H at 1.5 bohr from a hard wall, in a magnetic field of 5: a two-sided bound from Temple's inequality, and the terms that raise the lower bound

An electron moves at distance r from a nucleus of charge 1 fixed at the origin. A magnetic field of strength 5 is parallel to z. In the symmetric gauge, and with spin left out, it adds 5²/8 times the squared distance from the axis. A hard wall confines it to z ≥ −1.5. E is the lowest level with angular momentum 0 about the z axis. In atomic units
  H = −∇²/2 + V, with V = 25(r² − z²)/8 − 1/r.
The task is to bound E from both sides, without a basis set. Proved bounds are rounded outwards at each step, starting from unrounded values. The window and the final percentages come from the printed energies, and a number after “at most” is rounded up.

The configurations are |z| ≤ r with z ≥ −1.5. The lowest state is unique and has no nodes, so it is a function of r and z. With Δ = ∇²,
  |∇r|² = 1, |∇z|² = 1, ∇r·∇z = z/r, Δr = 2/r, Δz = 0.

Let E₁ be the next level among states of this form, or the start of their continuum if there is none. On these states (H − E)(H − E₁) ≥ 0, as no level lies between. For a trial state with mean ⟨H⟩ < E₁ and variance σ² = ⟨H²⟩ − ⟨H⟩², that gives
  ⟨H⟩ − σ²/(E₁ − ⟨H⟩) ≤ E ≤ ⟨H⟩ (Temple's inequality).
E₁ may be replaced by a proved lower bound that is still above ⟨H⟩, but not by a variational estimate, which is too high. So first bound E₁ from below.

Leaving out the wall can only lower each level. Share the kinetic energy between K = −κ∇²/2 − 1/r and L = −η²∇²/2 + 25(r² − z²)/8, with κ + η² = 1.
Take K first. This is hydrogen-like, with levels −1/(2κn²), and among all states with this angular momentum about the axis there is one with n = 1 below those with n = 2. So its two lowest levels are at least K₀ = −1/(2κ) and K₁ = −1/(8κ).
Now take L. This is an oscillator with frequencies 2.5η across the axis and 0 along it. Motion along the axis is free, so the spectrum is continuous from its lowest point. So its two lowest levels are at least L₀ = 2.5η and L₁ = 2.5η.
By Weyl's inequality, E₁ is at least K₁ + L₀ and at least K₀ + L₁. Scan η from 0 to 0.95 in steps of 0.05. Some of the results, including the best, are:
  η | K₁ + L₀ | K₀ + L₁
  0 | −0.13 | −0.50
  0.3 | 0.61 | 0.20
  0.6 | 1.30 | 0.71
  0.9 | 1.59 | −0.39
  0.85 | 1.67 | 0.32
The best is η = 0.85, which proves E₁ ≥ 1.67.

So use E₁ ≥ 1.67. Now take ψ = wP exp(−S), where w = 1.5 + z vanishes on the wall. For any function g,
  H(g exp(−S)) = (Wg + ∇S·∇g − Δg/2) exp(−S), with W = V + ΔS/2 − |∇S|²/2.
The variance is the mean square of Hψ/ψ − ⟨H⟩, the deviation of the local energy. Each round shows how much of it lies in a few regions, but chooses its term by scanning a fixed list of 16 terms for P and 3 for S, with S limited to three terms in all. A constant in a denominator is tried at two values, and the better is used. Terms are ranked by the lower bound that they give. The best term, one of the next four, the one with the lowest ⟨H⟩ and a few drawn at random are shortlisted and optimized more thoroughly, and the best of them is kept. A large variational calculation, which is no part of the proof, is done first to set the regions and the constants, to measure gains and to judge when to stop.
The tables below are only computed. Those of the shortlists use unrounded values, and leave out near-ties with the best. For each state that is kept, P is optimized again after S is rounded, and ⟨H⟩ and σ² are enclosed by quadrature with rigorous error bounds.

Start with S = 2.23r and P = 1.
Then ⟨H⟩ ≈ 1.65572 and σ² ≤ 7.37. Temple's correction is at most 7.37/0.0142 ≤ 520, which proves −519 ≤ E ≤ 1.6558.

Round 1. Of four regions, which may overlap, those with the most variance are:
  region | probability | share of σ² | mean deviation there
  r < 0.28 | 12% | 64% | 3.4
  r > 1.3 | 9% | 19% | 2.0
  z > 0.98 | 6% | 6% | −0.1
With all the parameters optimized again for each shortlisted term:
  term | its coefficient | ⟨H⟩ | σ² | lower bound
  z² in P | 0.51 | 1.617 | 8.15 | −153
  r² − z² in S | 0.94 | 1.372 | 0.264 | 0.49
  z in S | 0.56 | 1.607 | 6.65 | −104
  r³ in P | −0.044 | 1.568 | 5.31 | −50.6
  r in P | 2.7 | 1.464 | 1.65 | −6.55
  z²/(0.3 + r) in P | 1.2 | 1.543 | 5.76 | −44.0
Keep r² − z² in S. Rounded, S = 1.03r + 0.94(r² − z²) and P = 1.
Then ⟨H⟩ ≈ 1.3716 and σ² ≤ 0.265. Temple's correction is at most 0.265/0.298 ≤ 0.890, which proves 0.481 ≤ E ≤ 1.372.

Round 2. Of four regions, which may overlap, those with the most variance are:
  region | probability | share of σ² | mean deviation there
  r > 1.3 | 26% | 27% | 0.42
  z < −0.62 | 2% | 18% | −1.4
  z > 0.98 | 30% | 25% | 0.42
With all the parameters optimized again for each shortlisted term:
  term | its coefficient | ⟨H⟩ | σ² | lower bound
  z in P | −0.38 | 1.2136 | 0.0880 | 1.021
  rz in P | −0.071 | 1.3180 | 0.238 | 0.643
  z⁴ in P | −0.0014 | 1.3669 | 0.262 | 0.501
  z in S | 0.60 | 1.1793 | 0.0248 | 1.129
Keep z in S. Rounded, S = 0.96r + 0.97(r² − z²) + 0.6z and P = 1.
Then ⟨H⟩ ≈ 1.17933 and σ² ≤ 0.0249. Temple's correction is at most 0.0249/0.490 ≤ 0.0509, which proves 1.1284 ≤ E ≤ 1.1794.

Round 3. Of four regions, which may overlap, those with the most variance are:
  region | probability | share of σ² | mean deviation there
  r > 1.3 | 8% | 37% | 0.16
  z < −0.62 | 8% | 23% | 0.07
  z > 0.98 | 9% | 11% | 0.11
With all the parameters optimized again for each shortlisted term:
  term | its coefficient | ⟨H⟩ | σ² | lower bound
  r² in P | −0.024 | 1.1783 | 0.0238 | 1.130
  z²/r in P | −0.046 | 1.1779 | 0.0182 | 1.141
  r²z in P | −0.016 | 1.1788 | 0.0227 | 1.133
  r in P | −0.22 | 1.1782 | 0.0232 | 1.131
  z³/r in P | −0.037 | 1.1786 | 0.0224 | 1.133
Keep z²/r in P. Rounded, S = 0.93r + r² − z² + 0.6z and P = 1 − 0.05z²/r.
Then ⟨H⟩ ≈ 1.17791 and σ² ≤ 0.0184. Temple's correction is at most 0.0184/0.492 ≤ 0.0374, which proves 1.1405 ≤ E ≤ 1.1780.
In one more round, the best term closes less than a fifth of the gap from the last table's best bound to the large calculation's E, so stop here.

The window is 0.038 wide. The large variational calculation gives E ≈ 1.1764 and E₁ ≤ 2.27 (computed). So 96% of the window lies below E, and a better bound on E₁ could cut Temple's correction by at most 55%.